Exactly solvable pieces for the spin-1/2 Heisenberg model on a bond-depleted simple cubic lattice, J = (1, 1, 1)

Spins 1/2 sit on an infinite simple cubic lattice with 1/3 of its bonds removed. Its 3D cell has four sites (A, B1, B2, C), and B1(−1,1,0) is B1 shifted by (−1,1,0) cells. Each cell's eight bonds form three symmetry classes:
class 1, J₁ = 1: A–B1(−1,1,0), A–B2(1,0,0) (making three-site paths)
class 2, J₂ = 1: B1–C, B2–C(1,0,−1) (making three-site paths)
class 3, J₃ = 1: A–B1, A–B1(0,1,0), A–B2, A–B2(0,1,0) (making one-dimensional strands)
H = Σ J Sᵢ·Sⱼ counts each bond once, with ħ = 1. Bound the ground-state energy per site, e.

Decimal bounds are rounded outwards (lower ones down, upper ones up). Gaps and percentages come from the printed numbers.

Let cₖ be the mean of ⟨S·S⟩ over class k. The classes have 1/2, 1/2 and 1 bonds per site, so e = (1/2)c₁ + (1/2)c₂ + c₃. An operator inequality on a small piece, averaged over its symmetry copies, constrains c₁, c₂ and c₃ in any state. Minimizing e under such constraints gives a lower bound. A piece's sites are numbered as listed, and a sum of spins shares its letter with its quantum number.

Single bonds allow −3/4 ≤ c₁, c₂, c₃ ≤ 1/4, so e ≥ −3/2, with the optimum c = (−3/4, −3/4, −3/4).

Stars.
(a) On the four-arm star {B1, A, C, A(0,−1,0), A(1,−1,0)}, K = S₂+S₃+S₄+S₅ and T = S₁+K give S₁·K = (1/2)T(T+1) − (1/2)K(K+1) − 3/8, with minimum −3/2 at (K, T) = (2, 3/2) (next −1 at (1, 1/2), then 0 at (0, 1/2)). Its bonds 1–5 (class 1), 1–3 (class 2) and 1–2, 1–4 (class 3) give c₁ + c₂ + 2c₃ ≥ −3/2, which the last optimum's −3 violates.
By (a), e = (1/2)(c₁ + c₂ + 2c₃) ≥ −3/4, now at c = (−1/4, −1/2, −3/8).

Complete multipartite pieces.
(b) On the square {A, A(1,0,0), B1(0,1,0), B2(1,0,0)} (opposite corners first), K = S₁+S₂, L = S₃+S₄ and T = K+L give K·L = (1/2)T(T+1) − (1/2)L(L+1) − (1/2)K(K+1), with minimum −2 at (K, L, T) = (1, 1, 0) (next −1 at (1, 1, 1)). Its bonds 1–4, 2–3 (class 1) and 1–3, 2–4 (class 3) give 2c₁ + 2c₃ ≥ −2, which the last optimum's −5/4 satisfies.
They gain nothing, as c = (−1/4, −1/2, −3/8) still satisfies both inequalities kept for these pieces. The other is 4c₃ ≥ −2, from equal weights on the square {A, A(0,1,0), B1(0,1,0), B2(0,1,0)} (opposite corners first).

Trial states give upper bounds.
Put B1 and B2 down and A and C up in every cell. Then 2 of 2, 2 of 2 and 4 of 4 bonds are antiparallel, so c = (−1/4, −1/4, −1/4) and e ≤ −1/2 = −0.5.
On each antiparallel bond, with i up and j down, now apply exp(−2iθ SˣᵢSʸⱼ), and write s = sin θ, u = cos θ. These gates commute, and a partner of spin S shortens a site's mean spin by u^(2S). Summing 2S over a site's partners gives m = 6 (A), 4 (B1, B2) and 2 (C). With g = uᵐ⁻¹, a gated bond's ⟨S·S⟩ is multiplied by gᵢgⱼ + s(gᵢ + gⱼ):
  c₁ = −(1/4)u⁸ − (1/4)su³ − (1/4)su⁵
  c₂ = −(1/4)u⁴ − (1/4)su − (1/4)su³
  c₃ = −(1/4)u⁸ − (1/4)su³ − (1/4)su⁵
At s = 0.24, c ≈ (−0.303809, −0.335167, −0.303809) and e ≤ −0.6232.
Or isolate the square {A, A(0,1,0), B1(0,1,0), B2(0,1,0)} and the bonds {B1, C} and {B2, C(1,0,−1)}, repeated by (1,0,0), (1,−2,0) and (0,1,−1). Rotation-averaged ground states make all other bonds vanish. On {A, A(0,1,0), B1(0,1,0), B2(0,1,0)}, the levels are those of (b). So e ≤ (−2 − 2 × 3/4)/8 = −7/16 = −0.4375.

Each row keeps the pieces above it, except in the last column. Gaps run from the exact fractions above to the −0.6232 of the gated state, relative to its magnitude.
pieces added | inequalities kept for these pieces (the strongest for each left side) | e ≥ | gap | e ≥ from these and single bonds
single bonds | 6 | −1.5000 | 141% | −1.5000
stars | 12 | −0.7500 | 20% | −0.7500
complete multipartite pieces | 2 | −0.7500 | 20% | −1.1250
The last column also rests on:
  for complete multipartite pieces, e = (1/2)c₂ + (1/4)(2c₁ + 2c₃) + (1/8)(4c₃) ≥ −3/8 − 1/2 − 1/4 = −9/8
Of the inequalities kept in all rows together, eleven aren't printed above, as no bound in the table needs them.

So −0.7500 ≤ e ≤ −0.6232. With e ≤ −0.6232, single bonds and the lettered inequalities force c₃ ≤ 0.127.

Varying J₃ alone also uses:
  c₁ + c₂ ≥ −1, from equal weights on the two-arm star {B1, C, A(1,−1,0)}
  4c₃ ≥ −3/2, from equal weights on the four-arm star {A, B1, B2, B1(0,1,0), B2(0,1,0)}
The bound is then a broken line:
J₃ | optimal c | e ≥
0 to 1 | (−1/2, −1/2, −1/4) | −1/2 − (1/4)J₃
1 to 2 | (−1/4, −1/2, −3/8) | −3/8 − (3/8)J₃